An organic radical with 18 nuclei, in a field

An electron spin 1/2 has H = 1000 Sᶻ + Σ A S·I (model values, MHz) with 6 × ¹H (I = 1/2, A = 50), 6 × ²H (I = 1, A = 15) and 6 × ¹⁹F (I = 1/2, A = −2). Bound the lowest energy E at M = Sᶻ + Σ Iᶻ = −15/2, −1/2 and 17/2.

Bounds are rounded outwards (lower ones down, upper ones up), and the pieces' minima and the coefficients in Hψ/ψ are rounded down. Gains and percentages come from the printed bounds.

A star of bonds has no sign problem, so by Perron–Frobenius each group's total spin K is maximal in the lowest state, K = (3, 6, 3). Give each a piece A S·K + βSᶻ − μm, with m = Sᶻ + Kᶻ. These sum to H − μM if Σβ = 1000 + 2μ, and then E ≥ μM + the sum of their minima. Their lower Breit–Rabi levels are −A/4 − μm − ½√(A²(K+½)² + 2Aβm + β²), or AK/2 ± β/2 − μm in the stretched states m = ±(K+½). With μ = 0, β = (720, 280, 0) gives E ≥ −439.415 − 186.853 − 3.000 = −629.268 at every M.

Barta's bound is E ≥ min Hψ/ψ for any ψ > 0, with the off-diagonal elements made negative. View a group as 2K qubits with n up, and take ψ = Π zⁿ. To the diagonal energy, flip-flops add −Σ|A|z(2K − n)/2 with the electron up, and −Σ|A|n/(2z) with it down.

M = −15/2. The basis state Sᶻ = −1/2, Kᶻ = (2, −6, −3) gives E ≤ −(1000 + 50×2 − 15×6 + 2×3)/2 = −508. With μ = −23 the minima are:
  A = 50, β = 872.2, at m = 3/2: −12.5 + 34.5 − ½√(175² + 130830 + 872.2²) ≥ −458.154
  A = 15, β = 110.5, at m = −11/2: −3.75 − 126.5 − ½√(97.5² − 18232.5 + 110.5²) ≥ −159.763
  A = −2, β = −28.7, at m = −7/2 (stretched): −3 + 14.35 − 80.5 ≥ −69.150
So E ≥ −458.154 − 159.763 − 69.150 + 172.5 = −514.567. With z = (5.85, 0.344, 0.033), Hψ/ψ is at least:
  electron up, Σn = 4: −525.658 + 171.25n₁ + 10.08n₂ − 0.967n₃, least at (0, 0, 4): −529.526
  electron down, Σn = 5: −383 − 29.274n₁ − 29.303n₂ − 29.304n₃, least at (0, 0, 5): −529.52
So E ≥ −529.526 by Barta. Diagonalizing 36 states certifies [−514.5422, −514.5421], with ⟨Kᶻ⟩ ≈ (1.98, −5.98, −3.00).

M = −1/2. The basis state Sᶻ = −1/2, Kᶻ = (3, 0, −3) gives E ≤ −(1000 + 50×3 + 2×3)/2 = −578. With μ = −7.36 the minima are:
  A = 50, β = 501, at m = 5/2: −12.5 + 18.4 − ½√(175² + 125250 + 501²) ≥ −313.035
  A = 15, β = 496, at m = −1/2: −3.75 − 3.68 − ½√(97.5² − 7440 + 496²) ≥ −256.470
  A = −2, β = −11.72, at m = −7/2 (stretched): −3 + 5.86 − 25.76 ≥ −22.900
So E ≥ −313.035 − 256.470 − 22.900 + 3.68 = −588.725. With z = (5.2, 4.8, 1), Hψ/ψ is at least:
  electron up, Σn = 11: −835 + 155n₁ + 43.5n₂, least at (0, 5, 6): −617.5
  electron down, Σn = 12: −383 − 29.808n₁ − 9.063n₂, least at (6, 6, 0): −616.226
So E ≥ −617.5 by Barta. Diagonalizing 97 states certifies [−583.7968, −583.7967], with ⟨Kᶻ⟩ ≈ (2.97, 0.03, −3.00).

M = 17/2. The basis state Sᶻ = −1/2, Kᶻ = (3, 6, 0) gives E ≤ −(1000 + 50×3 + 15×6)/2 = −620. With μ = 1 the minima are:
  A = 50, β = 693, at m = 5/2: −12.5 − 2.5 − ½√(175² + 173250 + 693²) ≥ −428.559
  A = 15, β = 264, at m = 11/2: −3.75 − 5.5 − ½√(97.5² + 43560 + 264²) ≥ −184.438
  A = −2, β = 45, at m = 1/2: 0.5 − 0.5 − ½√(7² − 90 + 45²) ≥ −22.272
So E ≥ −428.559 − 184.438 − 22.272 + 8.5 = −626.769. With z = (11.5, 40.7, 314), Hψ/ψ is at least:
  electron up, Σn = 20: −6889 + 312.5n₁ + 312.75n₂ + 313n₃, least at (6, 12, 2): −635
  electron down, Σn = 21: −383 − 27.174n₁ − 7.685n₂ + 0.996n₃, least at (6, 12, 3): −635.276
So E ≥ −635.276 by Barta. Diagonalizing 25 states certifies [−623.6351, −623.6350], with ⟨Kᶻ⟩ ≈ (3.00, 6.00, 0.0002).

Each bound's distance from the upper end of E's enclosure, relative to that end's gain below the basis state. The last two bounds optimize a log ψ that is quadratic in the n's:
M | gain | pieces | Barta | quadratic, lower | quadratic, upper
−15/2 | 6.5421 | 0.38% | 229% | −514.5424 (<0.01%) | −514.5421 (<0.01%)
−1/2 | 5.7967 | 85% | 581% | −586.16 (41%) | −583.7905 (0.11%)
17/2 | 3.635 | 86% | 320% | −623.75 (3.2%) | −623.6350 (<0.01%)